Consistent marginals for the spin-(2, ½) XX chain

Each cell n ∈ ℤ has spins aₙ and bₙ of lengths 2 and ½ (ħ = 1), and

H = Σₙ [aˣₙbˣₙ + aʸₙbʸₙ + bˣₙaˣₙ₊₁ + bʸₙaʸₙ₊₁].

Bound the ground-state energy per cell, e, by requiring a cluster's density matrix to look translation invariant.

Gaps and percentages come from the printed, rounded numbers, unless stated otherwise.

On the consecutive sites a₁, b₁, a₂, b₂, a₃ (written a₁…a₃), sharing each term equally among its copies gives

K = (1/2) (aˣ₁bˣ₁ + aʸ₁bʸ₁ + aˣ₂bˣ₂ + aʸ₂bʸ₂ + bˣ₁aˣ₂ + bʸ₁aʸ₂ + bˣ₂aˣ₃ + bʸ₂aʸ₃),

whose translates add up to H. The lowest sectors of K begin at −2.207371 for total Sᶻ = 0 (74 states), −2.185 for ±1 (70) and −2.115 for ±2 (58). So e ≥ −2.20738 (bounds are verified and rounded outwards). Averaged over translations, the true state has the same reduced density matrix (marginal) on a₁b₁a₂ and a₂b₂a₃, and minimizing ⟨K⟩ under that condition raises the bound to −2.20170. To see what matters, each row below requires one more operator to have the same mean on all its copies in the cluster. Each was picked for its gain and simplicity, from up to 13 tried at that step. Any last rows that gained almost nothing are left out.

operator | copies' means in the previous optimal density matrix | e ≥ | part of the full gain so far
(aᶻₙ)² | 0.64, 0.79, 0.64 | −2.20373 | 64%
aˣₙbˣₙ + aʸₙbʸₙ | −1.120, −1.084 | −2.20189 | 97%

The multipliers of these conditions add terms that cancel between translates. Rounded, they give the certificate

K′ = 0.4 (aˣ₁bˣ₁ + aʸ₁bʸ₁) + 0.6 (aˣ₂bˣ₂ + aʸ₂bʸ₂) + 0.5 (bˣ₁aˣ₂ + bʸ₁aʸ₂) + 0.5 (bˣ₂aˣ₃ + bʸ₂aʸ₃) − 0.02 (aᶻ₁)² + 0.04 (aᶻ₂)² − 0.02 (aᶻ₃)².

The lowest sectors of K′ begin at −2.201931 for total Sᶻ = 0, −2.188 for ±1 and −2.141 for ±2. So e ≥ −2.20194. The last row's −2.20189 uses the multipliers before rounding, and the full −2.20170 uses all the conditions, in separate certificates.

On a₁…b₃, equal shares give −2.2239, and equal marginals on a₁…b₂ and a₂…b₃ give −2.1944.

operator | copies' means in the previous optimal density matrix | e ≥ | part of the full gain so far | lost if only this row is dropped (from unrounded values)
aˣₙbˣₙ + aʸₙbʸₙ | −1.08, −1.03, −1.19 | −2.1963 | 94% | 95%
(aᶻₙ)² | 0.67, 0.80, 0.73 | −2.1950 | 98% | 4%
aᶻₙbᶻₙ₊₁ | −0.005, −0.020 | −2.1949 | 98% | 0.6%

Rounded, the multipliers of these conditions give

K″ = 0.4 (aˣ₁bˣ₁ + aʸ₁bʸ₁) + 0.55 (aˣ₂bˣ₂ + aʸ₂bʸ₂) + 0.05 (aˣ₃bˣ₃ + aʸ₃bʸ₃) + 0.5 (bˣ₁aˣ₂ + bʸ₁aʸ₂) + 0.5 (bˣ₂aˣ₃ + bʸ₂aʸ₃).

The multiplier of (aᶻₙ)² rounds to zero. The multiplier of aᶻₙbᶻₙ₊₁ rounds to zero. The lowest sectors of K″ begin at −2.19645 for total Sᶻ = ±½, −2.160 for ±3/2 and −2.085 for ±5/2. So e ≥ −2.1965. The last row's −2.1949 uses the multipliers before rounding, and the full −2.1944 uses all the conditions, in separate certificates.

Matrix-product states of bond dimension χ give e ≤ −2.155 (χ = 2), −2.166 (χ = 4), −2.167 (χ = 8) and −2.168 (χ = 16 to 32). The best product state found has −2.000, so the correlation energy is about 0.168. The table's three lower bounds impose no condition, equal means for the terms of H, and equal marginals. The gap from the third to −2.168 is given relative to the correlation energy.

best cluster tried of each length | states | no condition | terms of H | marginals | gap | time
a₁b₁a₂ | 50 | −2.237 | −2.237 | −2.237 | 41% | 0.06 s
a₁…b₂ | 100 | −2.268 | −2.237 | −2.237 | 41% | 0.1 s
a₁…a₃ | 500 | −2.20738 | −2.206 | −2.20170 | 20% | 0.4 s
a₁…b₃ | 1000 | −2.2239 | −2.1963 | −2.1944 | 16% | 2 s

Hence −2.1944 ≤ e ≤ −2.168. The lower bound comes from the marginals on a₁…b₃, by a separate certificate that is not printed. On a₁…b₃, operators outside H close 7% of the gap left at −2.1963.

uncertified mean | optimum on 5 spins | on 6 | trial state
aˣₙbˣₙ + aʸₙbʸₙ | −1.101 | −1.096 | −1.084
bˣₙaˣₙ₊₁ + bʸₙaʸₙ₊₁ | −1.101 | −1.098 | −1.084
(aᶻₙ)² | 0.734 | 0.757 | 0.798

The optimum has entropy under 0.01 bits on a₁…a₃ but 1.89 on a₁b₁a₂, a drop that no translation-invariant state can have. On a₁…b₃ the drop is 0.96 bits.